Bounds on the magnetization curve of the mixed-spin (1/2, 1) Heisenberg antiferromagnet on a modulated simple cubic lattice, J = (1, 2/3, 3/4)

Spins 1/2 (A sites) and 1 (B sites) sit on an infinite simple cubic lattice with a periodic pattern of couplings. Its 3D cell has eight sites (A1 to A6, B1, B2), and A6(−1,0,0) is A6 shifted by (−1,0,0) cells. Each cell's 24 bonds form three symmetry classes:
class 1, J₁ = 1: A1–A6, A1–A6(−1,0,0), A2–A3, A2–A3(0,1,0), A4–A5, A4–A5(0,0,−1) (making chains)
class 2, J₂ = 2/3: A1–B1, A1–B1(0,1,0), A2–B2, A2–B2(−1,0,0), A3–B1, A3–B1(0,0,1), A4–B1, A4–B1(1,0,0), A5–B2, A5–B2(0,−1,0), A6–B2, A6–B2(0,0,−1) (making separate nets)
class 3, J₃ = 3/4: A1–A2, A1–A2(0,0,−1), A3–A5, A3–A5(−1,0,0), A4–A6, A4–A6(0,−1,0) (making chains)
H = Σ J Sᵢ·Sⱼ − h Σ Sᶻᵢ counts each bond once, with ħ = 1. Bound the ground-state energy per site e at every h ≥ 0, and the field h* at which all spins become polarized.

Decimal bounds and ranges are rounded outwards (lower ends down, upper ends up). Gaps and the trial energy's size come from the rounded bounds.

Let c₁, c₂, c₃ be the mean of ⟨S·S⟩ over each class, and m that of ⟨Sᶻ⟩, which by site letter is m = (3/4)m(A) + (1/4)m(B). Then e = (3/4)c₁ + c₂ + (9/16)c₃ − hm. A piece with total spin T has Tᶻ ≤ T, so any rising line under its levels, plotted against T, is an operator inequality in Tᶻ. Averaged over the piece's symmetry copies, it holds for these means in any state. S₁, S₂, … are a piece's spins as listed, and a sum of spins shares its letter with its quantum number.

The bond A1–A6 has levels −3/4, 1/4 at T = 0, 1, so c₁ ≥ max[−3/4, 2m(A) − 3/4].
The bond A1–B1 has levels −1, 1/2 at T = 1/2, 3/2, so c₂ ≥ max[−1, (3/2)m(A) + (3/2)m(B) − 7/4].
The bond A1–A2 likewise gives c₃ ≥ max[−3/4, 2m(A) − 3/4].
(a) On the square {A1, A3, A2, B1} (opposite corners first), K = S₁+S₂, L = S₃+S₄ and T = K+L give K·L = (1/2)T(T+1) − (1/2)L(L+1) − (1/2)K(K+1). Its lowest level for each T is −5/2, −1, 3/2 at T = 1/2, 3/2, 5/2, and Tᶻ averages to 3m(A) + m(B). So
  c₁ + 2c₂ + c₃ ≥ max[−5/2, (9/2)m(A) + (3/2)m(B) − 13/4, (15/2)m(A) + (5/2)m(B) − 19/4].
(b) On the six-arm star {A1, A2, A6, A2(0,0,−1), A6(−1,0,0), B1, B1(0,1,0)}, K = S₂+…+S₇ and T = S₁+K give S₁·K = (1/2)T(T+1) − (1/2)K(K+1) − 3/8. Its lowest level for each T is −1, −3/2, −2, −5/2, 2 at T = 1/2, 3/2, 5/2, 7/2, 9/2, and Tᶻ averages to 5m(A) + 2m(B). So
  2c₁ + 2c₂ + 2c₃ ≥ max[−5/2, (45/2)m(A) + 9m(B) − 73/4].
(c) On the four-arm star {A1, A6, A6(−1,0,0), B1, B1(0,1,0)}, K = S₂+S₃+S₄+S₅ and T = S₁+K give S₁·K = (1/2)T(T+1) − (1/2)K(K+1) − 3/8. Its lowest level for each T is −1, −3/2, −2, 3/2 at T = 1/2, 3/2, 5/2, 7/2, and Tᶻ averages to 3m(A) + 2m(B). So
  2c₁ + 2c₂ ≥ max[−2, (21/2)m(A) + 7m(B) − 43/4].

Minimizing e under these, with c₁ ≤ 1/4, c₂ ≤ 1/2, c₃ ≤ 1/4, |m(A)| ≤ 1/2 and |m(B)| ≤ 1, gives a broken line:
h | optimal c₁, c₂, c₃ | optimal m(A), m(B) | e ≥
0 to 3/2 | 0, −1, −1/4 | 1/12, 5/12 | −73/64 − (1/6)h
3/2 to 21/8 | −7/12, −5/12, −1/4 | 1/12, 29/36 | −191/192 − (19/72)h
21/8 to 25/8 | −7/12, −1/8, −13/24 | 1/12, 1 | −111/128 − (5/16)h
25/8 to 23/6 | −39/68, −7/68, −39/68 | 3/34, 1 | −931/1088 − (43/136)h
23/6 to 39/8 | −11/20, −1/10, −11/20 | 1/10, 1 | −263/320 − (13/40)h
39/8 to 45/8 | −1/4, −1/4, −1/4 | 1/4, 3/4 | −37/64 − (3/8)h
above 45/8 | 1/4, 1/2, 1/4 | 1/2, 1 | 53/64 − (5/8)h
As e is concave in h, and its slope is at least −5/8, only the corners need proof, each by a positive combination of the inequalities. For example:
  h = 0: e = (1/4)c₂ + (9/16)(c₁ + c₂ + c₃) + (3/16)(c₁ + c₂) ≥ −1/4 − 45/64 − 3/16 = −73/64
  h = 25/8: e = (1/8)(−m(B)) + (3/16)(c₁ − 2m(A)) + (7/32)(2c₁ + 4c₂ + 2c₃ − 9m(A) − 3m(B)) + (1/8)(c₁ + c₂ + c₃) ≥ −1/8 − 9/64 − 91/64 − 5/32 = −59/32
  h = 45/8: e = (9/16)(c₁ − 2m(A)) + (5/16)(2c₂ − 3m(A) − 3m(B)) + (3/8)(c₃ − 2m(A)) + (3/32)(2c₁ + 4c₂ + 2c₃ − 15m(A) − 5m(B)) ≥ −27/64 − 35/32 − 9/32 − 57/64 = −43/16

Trial states give upper bounds. In the cone state the spins have azimuth 0° at A1, 180° at A2, 0° at A3, 0° at A4, 180° at A5, 180° at A6, 180° at B1, 0° at B2 in every cell, and one polar angle θ. So e ≤ −(53/64) sin²θ + (53/64) cos²θ − (5/8)h cos θ, which is least at cos θ = (10/53)h, up to 1.
State 1 has A1, A3, A4 and B2 down and the rest up: c₁ = −1/4, c₂ = −1/2, c₃ = −1/4 and m = 0, so e ≤ −53/64.
State 2 has all spins up: c₁ = 1/4, c₂ = 1/2, c₃ = 1/4 and m = 5/8, so e ≤ 53/64 − (5/8)h.

The pieces are added one at a time below. Gaps are relative to 0.828, the size of the trial energy at h = 0. The last column is what the inequalities allow once e is at most the trial energy, before that is rounded.
h | e ≥ from bonds | with (a) | with (b) | with (c) | e ≤ | gap | m over its saturated value
0 | −1.985 | −1.485 | −1.235 | −1.141 | −0.828 (state 1) | 38% | ≤ 0.52
1 | −2.110 | −1.610 | −1.402 | −1.308 | −0.887 (cone) | 51% | ≤ 0.63
2 | −2.235 | −1.735 | −1.575 | −1.523 | −1.063 (cone) | 56% | ≤ 0.72
3 | −2.360 | −1.860 | −1.805 | −1.805 | −1.358 (cone) | 54% | 0.11 to 0.81
4 | −2.485 | −2.122 | −2.122 | −2.122 | −1.771 (cone) | 42% | 0.25 to 0.91
5 | −2.610 | −2.454 | −2.454 | −2.454 | −2.302 (cone) | 18% | 0.41 to 0.99

Above h = 45/8 the lower bound equals the polarized state's energy, so h* ≤ 45/8. The cone is lower than that state up to h = 53/10. Small tilts εu, with u = −2, 2, −2, −2, 2, 2, 1, −1 on A1, A2, A3, A4, A5, A6, B1, B2, do better. As Σ(uᵢ − uⱼ)² is 96, 108 and 96 by class, they change a cell's energy by ε²/2 times hΣSᵢuᵢ² − ΣJSᵢSⱼ(uᵢ − uⱼ)² = 14h − 78, which is negative for h < 39/7. So 5.571 ≤ h* ≤ 5.625.